Sum-rule bounds on the polarizability of trans-HGeOH

HGeOH is a chain H–Ge–O–H′ with dihedral angle τ (0° is cis), with z pointing from Ge to O and H in the yz plane on the +y side. It has Ge–H = 1.61 Å, Ge–O = 1.80 Å, O–H′ = 0.97 Å, ∠HGeO = 93°, ∠H′OGe = 111° and τ = 180°. Ĥ is the Coulomb Hamiltonian of 8 electrons (34 more are frozen) in 8 orbitals: 14a′² 15a′² 5a″² 16a′² of Hartree–Fock (RHF) in aug-cc-pVDZ, and the 4 virtual combinations spanning their coupled response to an electric field along y. Its rounded integrals define a finite-basis problem, not the continuum one. Energies are in Eh, with totals counted from E(RHF) = −2151.368 Eh. The Fock levels are 14a′ −0.596 (64% on O), 15a′ −0.508 (40% on O), 5a″ −0.503 (93% on O), 16a′ −0.341 (70% on Ge), v₁ 0.127, v₂ 0.241, v₃ 0.320 and v₄ 0.383. Percentages are uncertified weights of orbitals on atoms and, below, of vectors in excitations i → a of the RHF determinant (only the largest are listed).

ψ is the lowest of 924 ¹A′ states (in Cs). An excited state n, at ω above it, has strength s = |⟨n|Y|ψ⟩|², where Y sums the electrons' coordinates. Bound α_yy = 2Σs/ω in atomic units, from the sums m_k = Σsωᵏ, which are expectation values in ψ, and a sharp floor under ω. Bounds are rounded outwards. Widths are taken from the printed bounds; other table entries, intermediate steps and diagnostics use unrounded values.

Y takes ψ into 923 excited ¹A′ states, as 52% 16a′ → v₁, 9.4% 5a″ → v₄ and 7.3% 14a′ → v₃. The lowest (97% 16a′ → v₁) has ω ≥ Δ = 0.271. Both ψ and Δ come from an untimed diagonalization, and are then verified. The sums are m₀ = 7.73677, m₁ = 3.22044, m₂ = 1.53488 and m₃ = 0.826656. Putting every ω at Δ gives Unsöld's α_yy ≤ 2m₀/Δ = 15.474/0.271 ≈ 57.1. The mean is a₁ = m₁/m₀ = 0.41625, so by convexity α_yy ≥ 15.474/0.41625 ≈ 37.1. With the variance b₁² = m₂/m₀ − a₁² ≈ 0.02512, the worst case is a 2×2 matrix with elements a₁, b₁ and a* that has one level at Δ. That needs a* = 0.271 + 0.02512/(0.41625 − 0.271) ≈ 0.444, so α_yy ≤ 15.474/(0.41625 − 0.02512/0.4440) ≈ 43.1. From m₃ the true element is a₂ ≈ 0.5497, and 15.474/(0.41625 − 0.02512/0.5497) ≈ 41.75 is a lower bound again. In general the sums through m_2k fix k Lanczos steps, and α_yy = 2m₀/(a₁ − b₁²/(a₂ − b₂²/…)). As the derivatives of 1/ω alternate in sign, this is too low when cut off after a_k (Gauss), and too high when closed by the a* that puts a pole at Δ (Radau):
k | a_k | b_k | a* | α_yy ≥ | ≤ | width/middle
1 | 0.4163 | 0.1585 | 0.4440 | 37.1 | 43.1 | 15%
2 | 0.5497 | 0.2473 | 0.8491 | 41.75 | 42.55 | 1.9%
3 | 1.402 | 0.6529 | 1.042 | 42.20 | 42.42 | 0.52%
4 | 1.750 | 0.8366 | 1.260 | 42.312 | 42.381 | 0.16%
5 | 1.718 | 0.8887 | 1.994 | 42.355 | 42.376 | 0.050%
6 | 2.887 | 0.9621 | 1.308 | 42.3674 | 42.3732 | 0.014%

The 6 steps take 3 ms. At k = 2, Gauss puts the rounded strengths 5.370 at 0.311 and 2.367 at 0.655, and Radau 3.881 at 0.271, 3.704 at 0.545 and 0.151 at 0.999. The uncertified spectrum's main lines are 3.54 at 0.272 (97% 16a′ → v₁), 0.939 at 0.416 (83% 15a′ → v₁) and 1.10 at 0.617 (79% 5a″ → v₄). Radau's pole at Δ gives 67% of its bound, and the real level 62% of α_yy. The upper side has 22% of the unrounded slack. The oscillator strengths sum to 2m₁ = 6.44, against 8 active electrons.

For comparison, coupled Hartree–Fock with all electrons and all of aug-cc-pVDZ gives α_yy = 43.2 (uncertified). At a frequency ν < 0.271, 2/ω becomes 1/(ω − ν) + 1/(ω + ν). At k = 6, the ν² coefficient of α_yy lies in [421.8, 423.0], and α_yy(ν) in:
ν | k = 1 | k = 2 | k = 6
0.081 | [38.6, 46.3] | [44.3, 45.7] | [45.373, 45.390]
0.16 | [43.6, 60.6] | [54.6, 59.2] | [58.13, 58.28]
0.24 | [55.6, 158.3] | [93.7, 150.0] | [135.0, 141.9]

Changing Ge–O from 1.80 Å, with new orbitals:
Ge–O | Δ | m₀ | a₁ | b₁ | α_yy at k = 1 | at k = 6
1.60 Å | 0.256 | 7.648 | 0.4088 | 0.178 | [37.4, 45.0] | [44.1244, 44.1325]
2.10 Å | 0.290 | 7.938 | 0.4301 | 0.136 | [36.9, 41.2] | [40.5103, 40.5158]
2.40 Å | 0.295 | 8.079 | 0.4343 | 0.118 | [37.2, 40.5] | [39.7090, 39.7165]
2.90 Å | 0.263 | 8.174 | 0.4258 | 0.102 | [38.3, 41.5] | [40.0519, 40.0586]

So α_yy is lower at 2.40 Å than at any other value shown.